An electron and two charges in a hard spheroid

Let r₁ and r₂ be the distances from z = −0.5 and z = 0.5 on the axis. An electron is kept to r₁ + r₂ < 2, with ψ = 0 on the boundary and H = −½∇² + 1/r₁ − 3/r₂, in effective atomic units. Enclose E, the lowest level with L_z = 0, in the 3D continuum.

Bounds are rounded outwards (lower ones down, upper ones up), as are the least and greatest ratios before they are added. Gaps come from the printed numbers.

Removing the wall and the repulsion gives E ≥ −9/2.

With ξ, η = (r₁ ± r₂) and ψ = f(ξ)g(η), 2r₁r₂(H − ε)ψ/ψ = α(ξ) + β(η), where
  αf = (1 − ξ²)f″ − 2ξf′ − (½εξ² + 2ξ)f,
  βg = (η² − 1)g″ + 2ηg′ + (½εη² − 4η)g.
For positive f and g that vanish at the wall, min α + min β ≥ 0 proves E ≥ ε, and max α + max β ≤ 0 proves E ≤ ε, since (H − ε)ψ/ψ then has one sign (Barta). Put ξ = 1 + t in f and η = 1 − 2t in g, with derivatives in t from now on. When a quotient's numerator and denominator are expanded in t^j(1 − t)^(n − j), it is a weighted mean of the ratios of their coefficients.

At ε = −2:
  αf = −(2t + t²)f″ − (2 + 2t)f′ − (1 − t²)f, and a finite α needs f″(1) = −(4/3)f′(1),
  f = (1 − t)(6 − 5t + 3t² − t³) = 6 − 11t + 8t² − 4t³ + t⁴,
  α = (16 − 15t + 7t² + 16t³ + 3t⁴ − t⁵)/(6 − 5t + 3t² − t³),
  with ratios 16/6 ≈ 2.667, 65/25 ≈ 2.600, 107/43 ≈ 2.488, 107/38 ≈ 2.816, 76/17 ≈ 4.471, 26/3 ≈ 8.667.
  βg = −(t − t²)g″ − (1 − 2t)g′ − (5 − 12t + 4t²)g,
  g = 28 − 71t + 74t² − 38t³ + 8t⁴,
  β = (−69 + 253t − 548t² + 778t³ − 632t⁴ + 248t⁵ − 32t⁶)/(28 − 71t + 74t² − 38t³ + 8t⁴),
  with ratios −69/28 ≈ −2.464, −161/97 ≈ −1.660, −318/139 ≈ −2.288, −264/108 ≈ −2.444, −91/48 ≈ −1.896, −23/11 ≈ −2.091, −2/1 ≈ −2.000.
Since 2.48 − 2.47 > 0, E ≥ −2.

At ε = 0:
  αf = −(2t + t²)f″ − (2 + 2t)f′ − (2 + 2t)f,
  f = (1 − t)(6 − 4t + t²) = 6 − 10t + 5t² − t³,
  α = (8 − 4t − 6t² − 2t³)/(6 − 4t + t²),
  with ratios 8/6 ≈ 1.3333, 20/14 ≈ 1.4286, 10/11 ≈ 0.9091, −4/3 ≈ −1.3333.
  βg = −(t − t²)g″ − (1 − 2t)g′ − (4 − 8t)g,
  g = 26 − 57t + 48t² − 19t³ + 3t⁴,
  β = (−47 + 130t − 189t² + 184t³ − 104t⁴ + 24t⁵)/(26 − 57t + 48t² − 19t³ + 3t⁴),
  with ratios −47/26 ≈ −1.8077, −105/73 ≈ −1.4384, −139/80 ≈ −1.7375, −73/43 ≈ −1.6977, −18/11 ≈ −1.6364, −2/1 ≈ −2.0000.
Since 1.429 − 1.438 < 0, E ≤ 0.

Polynomials fitted to flatten α and β do better, and are checked exactly. Numerical solutions guide the fits and each ε. The ranges are taken at ε ≈ E, and gaps are relative to the free level's binding 9/2 for charge 3. Degrees 2 and 3 gave no enclosure.
degree | range of α | range of β | lower | upper | relative gap | seconds
4 | 0.075 | 0.075 | −1.17 | −0.81 | 0.080 | 0.2
6 | 8.2e-4 | 6.2e-4 | −0.9397 | −0.9365 | 7.1e-4 | 0.1
8 | 9.5e-6 | 2.5e-6 | −0.937928 | −0.937901 | 6.0e-6 | 0.2
11 | 1.3e-8 | 2.1e-10 | −0.937913801 | −0.937913773 | 6.2e-9 | 0.2
α and β approach the separation constants 1.950 and −1.950 (uncertified).

Varying the wall's ξ:
wall's ξ | lower | upper
1.7 | 2.1994 | 2.1995
2 | −0.9380 | −0.9379
2.4 | −2.5306 | −2.5305
2.8 | −3.1216 | −3.1215